Moment hierarchy for the spin-3/2 Heisenberg model on a modulated triangular lattice, J = (0.6, 0.8, 1)

Spins 3/2 sit on an infinite triangular lattice with a periodic pattern of couplings. Its 2D cell has four sites (A1 to A3, B), and A2(1,−1) is A2 shifted by (1,−1) cells. Each cell's twelve bonds form three symmetry classes:
class 1, J₁ = 0.6: A1–A2, A1–A3, A2–A3 (making triangles)
class 2, J₂ = 0.8: A1–A2(1,−1), A1–A3(1,0), A2–A3(0,1) (making triangles)
class 3, J₃ = 1: A1–B, A1–B(0,−1), A2–B, A2–B(−1,0), A3–B(−1,0), A3–B(0,−1) (making a connected net)
H = Σ J Sᵢ·Sⱼ counts each bond once, with ħ = 1. Bound the ground-state energy per site, e.

Bounds and proved ranges are rounded outwards (lower ends down, upper ends up). Gaps and percentages come from the printed numbers.

Let c₁, c₂, c₃ be the means of ⟨S·S⟩ over each class. Then e = 0.45 c₁ + 0.6 c₂ + 1.5 c₃. Adding angular momenta shows c₂ + 2c₃ ≥ −21/4 on a triangle (A1, B, A3(1,0)), 3c₁ ≥ −21/4 on a triangle (A1, A2, A3) and c₁ + 2c₃ ≥ −21/4 on a triangle (A1, A2, B). Multiplying by 0.6, 0.1 and 0.15 and summing gives e ≥ −4.4625.

Any state bounds e from above. These repeat a unit along the given cell vectors, perhaps with commuting or disjoint gates on top, so that interval arithmetic can evaluate them on the infinite lattice.
optimized unit | repeated by | e ≤
twelve unentangled spins | (1,1) (1,−2) | −2.8687
twelve spins with 36 commuting gates exp(−iθSᶻSᶻ), one a bond, in local axes | (1,1) (1,−2) | −3.2008
three 8-site clusters | (3,−3) (1,1) | −3.1026
three 8-site clusters joined by eleven 2-site gates | (3,−3) (1,1) | −3.1757

The matrix ⟨P†Q⟩ over any list of operators is positive semidefinite in every state. A ground state averaged over symmetries keeps its energy, so entries can be equated under translations and 6 point operations, and many vanish or coincide by spin symmetries and time reversal. Optimizing over the remaining entries, or moments, is a semidefinite program, whose dual certificate is verified in interval arithmetic. Lists are centred on A1 and B, with 1 included, and reach is the sum of an operator's sites' distances from the centre, in bonds. For example, with A1, A2, A3(1,0) as sites 0 to 2, the matrix's real part, summed over components, includes
P \ Q | S₀ | S₁ | S₂ | iS₀×S₁ | iS₀×S₂
S₀ | 15/4 | c₁ | c₂ | −c₁ | −c₂
S₁ | c₁ | 15/4 | ⟨S₁·S₂⟩ | c₁ | 0
S₂ | c₂ | ⟨S₁·S₂⟩ | 15/4 | 0 | c₂
iS₀×S₁ | −c₁ | c₁ | 0 | 225/16 − c₁ − ⟨(S₀·S₁)²⟩ | (15/4)⟨S₁·S₂⟩ − Re⟨(S₀·S₁)(S₀·S₂)⟩
iS₀×S₂ | −c₂ | 0 | c₂ | (15/4)⟨S₁·S₂⟩ − Re⟨(S₀·S₁)(S₀·S₂)⟩ | 225/16 − c₂ − ⟨(S₀·S₂)²⟩

rung | operators added (how many at each centre) | moments | e ≥ | relative gap to −3.2008 | uncertified c₁, c₂, c₃ | seconds
1 | Sᵢ to reach 1 (7+7) | 9 | −4.7813 | 49% | −1.88, −1.88, −1.88 | <0.1
2 | Sᵢ to reach 3 (37+37) | 51 | −4.7813 | 49% | −1.88, −1.88, −1.88 | <0.1
3 | Sᵢ·Sⱼ on bonds to reach 4 (42+42) | 197 | −4.7813 | 49% | −1.88, −1.88, −1.88 | <0.1
4 | Sᵢ×Sⱼ on bonds to reach 3 (30+30) | 362 | −3.5548 | 11% | −1.27, −1.35, −1.45 | 0.1
5 | rank-2 SᵢSⱼ on bonds to reach 3 (30+30) | 362 | −3.5548 | 11% | −1.27, −1.35, −1.45 | 0.1
6 | products of spins two steps apart to reach 2 (63+63) | 922 | −3.4476 | 7.7% | −1.23, −1.34, −1.40 | 0.4
7 | three-spin products to reach 2 (60+60) | 1344 | −3.4245 | 7.0% | −1.22, −1.32, −1.39 | 1
8 | Sᵢ to reach 5 (91+91); Sᵢ·Sⱼ on bonds to reach 7 (132+132); Sᵢ×Sⱼ on bonds to reach 4 (42+42); rank-2 SᵢSⱼ on bonds to reach 4 (42+42); products of spins two steps apart to reach 3 (135+135) | 4422 | −3.4034 | 6.3% | −1.21, −1.31, −1.38 | 21
Rank 2 is the symmetric traceless part of the tensor product, and pairs two steps apart get all three products. Three-spin products live on connected triples, as Sᵢ(Sⱼ·Sₖ) and Sᵢ·(Sⱼ×Sₖ). The levels of a triangle require 3c₂ ≥ −5.25, but rungs 1, 2 and 3 have −5.64, −5.64 and −5.64. Rung 4 has −4.05.

Starting from rung 7's −3.4245, each group of operators is either dropped or extended by one shell, and the extensions' gains were used to choose rung 8:
operators | e ≥ if dropped | next reach (how many) | moments | e ≥ if extended
Sᵢ | −3.5283 | 4 (61+61) | 1921 | −3.4169
Sᵢ·Sⱼ on bonds | −3.4602 | 5 (72+72) | 1608 | −3.4219
Sᵢ×Sⱼ on bonds | −3.5043 | 4 (42+42) | 1562 | −3.4237
rank-2 SᵢSⱼ on bonds | −3.4245 | 4 (42+42) | 1562 | −3.4245
products of spins two steps apart | −3.4733 | 3 (135+135) | 2041 | −3.4184
three-spin products | −3.4476 | not run | – | –
Dropping Sᵢ costs most, 0.1038 or 46% of that rung's gap. Of the extensions that were run, that of Sᵢ gains most, 0.0076 or 3.4% of that rung's gap.

Rung 8 raises the −4.4625 worked out above to −3.4034, with a separate certificate that isn't printed. So −3.4034 ≤ e ≤ −3.2008, which is 0.3321 to 0.5347 below the unentangled state's −2.8687. Minimizing and maximizing a mean under rung 7 and e ≤ −3.2008 bounds it too.
symmetry-averaged mean | rung 8, uncertified | best trial state | proved range
c₁ | −1.206 | −1.192 | −1.587 to −0.394
c₂ | −1.309 | −1.258 | −1.631 to −0.620
c₃ | −1.383 | −1.273 | −1.652 to −1.112
S·S on A1–A2(1,0) (2 steps) | 1.984 | not run | ≥ 0.855
S·S on A1–B(−1,0) (2 steps) | 1.817 | not run | 0.168 to 2.245
S·S on A1–A2(−1,0) (3 steps) | −0.996 | not run | −1.514 to 0.161
S·S on A1–B(1,0) (3 steps) | −0.953 | not run | not run
S·S on A1–A1(1,1) (4 steps) | 1.938 | not run | not run

At other values of J₁, rung 7 and a state with commuting gates, its repeating unit and angles chosen afresh for each row, give these bounds, beside the rung's uncertified means:
J₁ | e ≥ | e ≤ | relative gap | c₁ | c₂ | c₃ | S·S on A1–A2(1,0)
0 | −3.0443 | −2.7159 | 12% | 0.72 | −1.17 | −1.56 | 0.75
0.2 | −3.1042 | −2.8609 | 8.5% | −0.81 | −1.32 | −1.46 | 1.90
0.4 | −3.2499 | −3.0261 | 7.4% | −1.09 | −1.34 | −1.41 | 2.00
0.8 | −3.6146 | −3.3831 | 6.8% | −1.30 | −1.30 | −1.37 | 2.00
1 | −3.8147 | −3.5714 | 6.8% | −1.36 | −1.28 | −1.35 | 1.98
1.4 | −4.2348 | −3.9616 | 6.9% | −1.43 | −1.24 | −1.32 | 1.93